A relativistic kinetic energy with a linear-plus-cubic potential in three dimensions

(a) A particle in three dimensions has H = √(p² + M²) + V with M = 0 and V = 9r³ + r (ħ = c = 1). Enclose its lowest energy E₀ with angular momentum ℓ = 2.
(b) As in (a), with M = 1.
(c) As in (a), with M = 2.

Bounds are rounded outwards (lower ones down, upper ones up), and Kato's constant is rounded down. Gaps and percentages come from the rounded numbers as printed.

(a) Writing ψ = r²Yf(r), with Y a spherical harmonic, makes f a radial function in 7 dimensions, on which |p| acts as it does there. As e^(−t|p|) preserves positivity, Barta's |p| ≥ (|p|φ)/φ holds for φ > 0. On the Poisson kernel b(b² + r²)^(−4), and on its integral over b, |p| acts as −∂/∂b.

Kato's inequality has the constant 8/π > 5/2 here, so |p| ≥ (5/2)/r. With U = V + (5/2)/r,
  r(U − 13/2) = 9r⁴ + r² − 13r/2 + 5/2 = (r − 1/2)²(9r² + 9r + 15/4) + 4(r − 5/8)² ≥ 0
so E₀ ≥ 13/2 = 6.5.

φ = (1/4 + r²)^(−3) gives |p| ≥ 3/(1/4 + r²). With U = V + 3/(1/4 + r²),
  (4r² + 1)(U − 535/72) = 36r⁵ + 13r³ − 535r²/18 + r + 329/72 = (r − 7/12)²(36r³ + 42r² + 199r/4 + 5865/448) + (3775/4032)(r − 7/20)² ≥ 0
so E₀ ≥ 535/72 > 7.43.

φ = (4/9 + r²)^(−4) gives |p| ≥ (14/3 − 3r²/2)/(4/9 + r²). With U = V + (14/3 − 3r²/2)/(4/9 + r²),
  (9r² + 4)(U − 229/30) = 81r⁵ + 45r³ − 411r²/5 + 4r + 172/15 = (r − 7/12)²(81r³ + 189r²/2 + 2043r/16 + 2689/80) + (r − 1/6)² + 379r/3840 + 1/768 ≥ 0
so E₀ ≥ 229/30 > 7.63.

Upper bound. The state f = e^(−a²r²/2) has ⟨H⟩ = 16a/(5√π) + 576/(5√π·a³) + 16/(5√π·a). That is least near a = 3.30, and a = 7/2 gives E₀ ≤ 56/(5√π) + 4608/(1715√π) + 32/(35√π) = 25384/(1715√π) < 8.36.

So 7.63 ≤ E₀ ≤ 8.36, a gap of 8.8% of the height above M + min V (8.31). Numerically (uncertified) E₀ ≈ 8.312. On the same scale the lower bounds 6.50, 7.43 and 7.63 miss it by 22%, 11% and 8.2%, and the upper by 0.58%.

(b) By Cauchy–Schwarz, √(p² + M²) ≥ k|p| + M√(1 − k²) for 0 ≤ k ≤ 1.

Kato's inequality has the constant 8/π > 5/2 here, so |p| ≥ (5/2)/r. With k = 24/25 and U = V + (24/25)((5/2)/r),
  r(U − 19/3) = 9r⁴ + r² − 19r/3 + 12/5 = 9(r² − 1/4)² + (11/2)(r − 19/33)² + 113/7920 ≥ 0
so E₀ ≥ 19/3 + 7/25 = 496/75 > 6.61.

φ = (1/4 + r²)^(−3) gives |p| ≥ 3/(1/4 + r²). With k = 24/25 and U = V + (24/25)(3/(1/4 + r²)),
  (4r² + 1)(U − 43/6) = 36r⁵ + 13r³ − 86r²/3 + r + 653/150 = (r − 7/12)²(36r³ + 42r² + 199r/4 + 133/12) + 4(r − 3/8)² + r/576 + 839/43200 ≥ 0
so E₀ ≥ 43/6 + 7/25 = 1117/150 > 7.44.

φ = (49/100 + r²)^(−4) gives |p| ≥ (49/10 − 10r²/7)/(49/100 + r²). With k = 24/25 and U = V + (24/25)((49/10 − 10r²/7)/(49/100 + r²)),
  (100r² + 49)(U − 37/5) = 900r⁵ + 541r³ − 6140r²/7 + 49r + 539/5 = (r − 11/20)²(900r³ + 990r² + 5431r/4 + 42127/140) + 16(r − 1)² + 14319r/11200 + 43433/56000 ≥ 0
so E₀ ≥ 37/5 + 7/25 = 192/25 = 7.68.

Upper bound. The state f = e^(−a²r²/2) has ⟨H⟩ ≤ √(7a²/2 + 1) + 576/(5√π·a³) + 16/(5√π·a), by concavity of the root. That is least near a = 3.28, and a = 7/2 gives E₀ ≤ 3√78/4 + 4608/(1715√π) + 32/(35√π) < 8.66.

So 7.68 ≤ E₀ ≤ 8.66, a gap of 13% of the height above M + min V (7.40). Numerically (uncertified) E₀ ≈ 8.402. On the same scale the lower bounds 6.61, 7.44 and 7.68 miss it by 24%, 13% and 9.8%, and the upper by 3.5%.

(c) Kato's inequality has the constant 8/π > 5/2 here, so |p| ≥ (5/2)/r. With k = 12/13 and U = V + (12/13)((5/2)/r),
  r(U − 31/5) = 9r⁴ + r² − 31r/5 + 30/13 = (r − 1/2)²(9r² + 9r + 101/60) + (91/15)(r − 29/52)² ≥ 0
so E₀ ≥ 31/5 + 10/13 = 453/65 > 6.96.

φ = (121/400 + r²)^(−3) gives |p| ≥ (33/10)/(121/400 + r²). With k = 12/13 and U = V + (12/13)((33/10)/(121/400 + r²)),
  (400r² + 121)(U − 283/40) = 3600r⁵ + 1489r³ − 2830r² + 121r + 188441/520 = (r − 11/20)²(3600r³ + 3960r² + 4756r + 171310/143) + 8191r²/1430 + 103r/1300 ≥ 0
so E₀ ≥ 283/40 + 10/13 = 4079/520 > 7.84.

φ = (4/9 + r²)^(−4) gives |p| ≥ (14/3 − 3r²/2)/(4/9 + r²). With k = 12/13 and U = V + (12/13)((14/3 − 3r²/2)/(4/9 + r²)),
  (9r² + 4)(U − 36/5) = 81r⁵ + 45r³ − 5022r²/65 + 4r + 648/65 = r(r − 7/12)²(81r² + 189r/2 + 2043/16) + (41133/1040)(r − 1/2)² + 1693r/16640 + 339/4160 ≥ 0
so E₀ ≥ 36/5 + 10/13 = 518/65 > 7.96.

Upper bound. The state f = e^(−a²r²/2) has ⟨H⟩ ≤ √(7a²/2 + 4) + 576/(5√π·a³) + 16/(5√π·a), by concavity of the root. That is least near a = 3.31, and a = 7/2 gives E₀ ≤ 5√30/4 + 4608/(1715√π) + 32/(35√π) < 8.88.

So 7.96 ≤ E₀ ≤ 8.88, a gap of 14% of the height above M + min V (6.66). Numerically (uncertified) E₀ ≈ 8.660. On the same scale the lower bounds 6.96, 7.84 and 7.96 miss it by 26%, 12% and 11%, and the upper by 3.3%.